Weighted clusters for the SU(4) Heisenberg model on the body-centred cubic lattice

SU(4) spins, each with four colours, sit on the infinite body-centred cubic lattice. Its 3D cell has one site (A), and A(1,0,0) is A shifted by (1,0,0) cells. Each cell's four bonds are equivalent, with J = 1: A–A(1,0,0), A–A(0,1,0), A–A(0,0,1), A–A(1,1,1).
H = Σ J Pᵢⱼ counts each bond once. Pᵢⱼ swaps two sites' colours. Bound the ground-state energy per site, e.

Bounds are rounded outwards (lower ones down, upper ones up), and a tiny safety margin can shift even round values. Gaps and percentages come from the printed numbers.

Let p be the mean of ⟨P⟩ over the bonds. Then e = 4p. The contents of Young diagrams with at most four rows show 8p ≥ −3 on an eight-arm star. Multiplying by 0.5 gives e ≥ −1.5000.

Any state bounds e from above. These repeat a unit along the given cell vectors, perhaps with commuting or disjoint gates on top, so that interval arithmetic can evaluate them on the infinite lattice.
optimized unit | repeated by | e ≤
two unentangled spins | (1,1,0) (1,0,1) (0,1,1) | 10⁻⁶
one 8-site cluster | (2,0,0) (1,2,0) (1,1,2) | −0.4691
one 8-site cluster joined by four 2-site gates | (2,0,0) (1,2,0) (1,1,2) | −0.5004

For Anderson's cluster bound, spread one cell's total coupling, 4 for p, over the matching terms in a cluster, to make an operator W. Averaged over its symmetry copies, ⟨W⟩ = e in the ground state, so e ≥ λ for its lowest eigenvalue λ. The weights can be tuned, and other terms added with weights that cancel over equivalent places, since neither changes that average. These are five of 31 clusters tried with tuned weights, each the best trade-off of bound and simplicity in its size range, except II, picked as a weaker contrast:
I, a square with one of its 20 neighbours: A, A(1,0,0), A(1,1,0), A(0,0,−1), A(0,1,0)
II, A with four of its eight neighbours: A, A(−1,0,0), A(0,−1,0), A(0,0,−1), A(1,1,1)
III, a square with two of its 22 neighbours: A, A(1,0,0), A(1,1,0), A(0,1,0), A(0,0,−1), A(1,1,1)
IV, A with seven of its eight neighbours: A, A(−1,0,0), A(0,−1,0), A(0,0,−1), A(1,1,1), A(0,1,0), A(0,0,1), A(−1,−1,−1)
V, A with its eight neighbours: A, A(1,0,0), A(−1,0,0), A(0,1,0), A(0,−1,0), A(0,0,1), A(0,0,−1), A(1,1,1), A(−1,−1,−1)

The table has certified lower bounds on e, with the number of free weights in brackets. The gap is from a row's best bound to the best trial state's energy, relative to 1.5004, that state's depth below the infinite-temperature energy 1.
cluster | sites | bonds | equal weights | tuned weights | added pair terms | added three-site terms | gap | seconds
I | 5 | 6 | −2.6667 | −2.6667 (1) | −2.4537 (2) | −2.4537 (4) | 130% | 0.2
II | 5 | 4 | −3.0001 | none free | none free | none free | 167% | <0.1
III | 6 | 8 | −2.0001 | none free | −2.0001 (1) | −2.0001 (2) | 99.95% | 0.2
IV | 8 | 7 | −1.7143 | −1.7143 (2) | −1.7143 (5) | −1.7143 (15) | 81% | 0.8
V | 9 | 8 | −1.5001 | none free | none free | not run | 67% | 0.2

Number the sites of V from 1 to 9. Equal weights put 0.5 for p on 1–2, 1–3, 1–4, 1–5, 1–6, 1–7, 1–8, 1–9. For the Young diagrams [3,3,2,1], [4,2,2,1], [4,3,1,1], [5,2,1,1], [6,1,1,1], W's lowest levels are −1.5000, −1.5000, −1.5000, −1.5000, −1.5000, and no other sector goes below the least of them. Interval Cholesky factorization proves W ≥ −1.5001, so e ≥ −1.5001.

No cluster here improves on the −1.5000 worked out above. So −1.5000 ≤ e ≤ −0.5004, which is 0.5004 to 1.5000 below the unentangled state's 0.